Casimir inequalities for the spin-1 Heisenberg cross-coupled ladder

Each cell n ∈ ℤ has spins aₙ and bₙ of length 1 (ħ = 1), and

H = Σₙ [2 (aₙ·aₙ₊₁ + bₙ·bₙ₊₁ + aₙ·bₙ) + aₙ·bₙ₊₁ + bₙ·aₙ₊₁].

Bound the ground-state energy per cell, e, in exact rationals by adding angular momenta.

Bounds and percentage ranges are rounded outwards (lower ends down, upper ends up), but a fraction's decimal after ≈ is rounded to the nearest. The gap and percentages come from the printed bounds.

Averaged over n, let x = ⟨aₙ·aₙ₊₁ + bₙ·bₙ₊₁⟩/2, y = ⟨aₙ·bₙ⟩ and z = ⟨aₙ·bₙ₊₁ + bₙ·aₙ₊₁⟩/2, so that e = 4x + 2y + 2z. A block here is two groups of spins, with one coupling inside each and one between them. The pairs in a group of total length A add up to [A(A + 1) − Σs(s + 1)]/2, and groups of lengths A ≥ B have a scalar product in [−B(A + 1), AB]. A block's lowest level, averaged over its images under the lattice's symmetries, is a linear inequality on the means, and a linear program combines these.

Single bonds give x ≥ −2, y ≥ −2 and z ≥ −2, so e ≥ −8 − 4 − 4 = −16.

Blocks of three spins:
- With a₁ + a₂ of length 0, 1 or 2, b₁·(a₁ + a₂) + 2 a₁·a₂ is at least 0 − 4 = −4, −2 − 2 = −4 or −3 + 2 = −1, so 2x + y + z ≥ −4 (the last optimum had −8).
Then e = 2(2x + y + z) ≥ −8. An optimal point is x = −3/2, y = 0, z = −1.

Blocks of up to four spins:
- a₂·(a₁ + a₃) ≥ −1×(2 + 1), so x ≥ −3/2.
- (a₁ + b₁ + a₂ + b₂)² ≥ 0 puts its six pairs' sum at or above (0 − 4×2)/2, so x + y + z ≥ −2 (was −5/2).
Then e = 2x + 2(x + y + z) ≥ −3 − 4 = −7. An optimal point is x = −3/2, y = −1, z = 1/2. Such blocks of five or six gain nothing in x, y and z alone.

Bring in the uncoupled p = ⟨aₙ·bₙ₊₂ + bₙ·aₙ₊₂⟩/2 and q = ⟨aₙ·aₙ₊₂ + bₙ·bₙ₊₂⟩/2, which must cancel in the end:
- With a₁ + b₁ + b₂ of length 0, 1, 2 or 3, −2 a₃·(a₁ + b₁ + b₂) + a₁·b₁ + a₁·b₂ + b₁·b₂ is at least 0 − 3 = −3, −2 − 2 = −4, −4 + 0 = −4 or −6 + 3 = −3, so x + y − z − 2p − 2q ≥ −4.
- With a₁ + b₁ + b₂ + a₃ of length 0, 1, 2, 3 or 4, 3 a₂·(a₁ + b₁ + b₂ + a₃) + a₁·b₁ + a₁·b₂ + a₁·a₃ + b₁·b₂ + b₁·a₃ + b₂·a₃ is at least −4, −9, −10, −10 or −9, so 7x + 4y + 5z + p + q ≥ −10.
Then e = (2/3)x + (2/9)(x + y − z − 2p − 2q) + (4/9)(7x + 4y + 5z + p + q) ≥ −1 − 8/9 − 40/9 = −19/3 ≈ −6.3333. An optimal point is x = −3/2, y = −2/3, z = 1/2, p = −1/3, q = 1.

All two-group blocks of up to six among seven consecutive spins (ordered a₁, b₁, a₂, …), with 7 unknowns, stay at −19/3. The uncoupled p and q were picked with hindsight, by trying subsets of the means in this program's certificate.

From above, take products of blocks in which two groups at full length are coupled to their least total spin. The projection theorem gives the moments, and a bond between blocks has their product. Periods of 1, 2, 3 and 4 cells were searched.
- Single spins, repeated every two cells: point a₁, b₂ up and b₁, a₂ down. Then x = −1, y = −1 and z = 1, so e ≤ −4.
- Pairs: nothing lower was found.
- Up to four spins, repeated every two cells: couple a₁ + b₂ (spin 2) with b₁ + a₂ (spin 2) to a singlet, so that, for example, ⟨a₁·b₁⟩ = −3/2. Then x = (−2×3/2 + 2×0)/4 = −3/4, y = −3/2 and z = (2×1 + 2×0)/4 = 1/2, so e ≤ −5.

Numerically, locally translation-invariant density matrices on 7 spins certify e ≥ −6.096 (0.7 s for the best cluster tried), and a matrix-product state of bond dimension 32 certifies e ≤ −5.787 (1 s). The gap between the rational bounds −19/3 and −5 is 1.333, about 23% of |e| ≈ 5.787. By the numerical bounds, the rational lower bound's own error is 17 to 41% of that gap.

The matrix-product state has x = −1.2785, y = −1.0536, z = 0.7168, p = −0.4874 and q = 0.6575 (uncertified). Its excess over −19/3, which includes its own error, is the sum of each inequality's slack times its multiplier:

inequality | slack | multiplier | product
x ≥ −3/2 | 0.2215 | 2/3 | 0.1477
x + y − z − 2p − 2q ≥ −4 | 0.6109 | 2/9 | 0.1358
7x + 4y + 5z + p + q ≥ −10 | 0.5902 | 4/9 | 0.2623

These products, from the rounded means, add up to 0.5458.

With coupling J on the z bonds, e = 4x + 2y + 2Jz. Keep to coupled pairs. Other blocks then matter too:
- a₂·(a₁ + b₂ + a₃) ≥ −1×(3 + 1), so 2x + y ≥ −4.
- With a₂ + b₂ of length 0, 1 or 2, 2 (a₂ + b₂)·(a₁ + b₁ + a₃ + b₃) + 5 a₂·b₂ is at least 0 − 10 = −10, −10 − 5 = −15 or −20 + 5 = −15, so 8x + 5y + 8z ≥ −15.
- a₂·(a₁ + b₁ + a₃) ≥ −1×(3 + 1), so 2x + z ≥ −4.
- a₂·(a₁ + b₁ + a₃ + b₃) ≥ −1×(4 + 1), so x + z ≥ −5/2.
- b₂·(a₁ + a₃) ≥ −1×(2 + 1), so z ≥ −3/2.

J | optimal x, y, z | e ≥
0 to 1 | −3/2, −1, 1/2 | −8 + J
1 to 8/5 | −3/2, −1/3, −1/6 | −20/3 − (1/3)J
8/5 to 2 | −3/2, 1, −1 | −4 − 2J
2 to 8 | −1, 1, −3/2 | −2 − 3J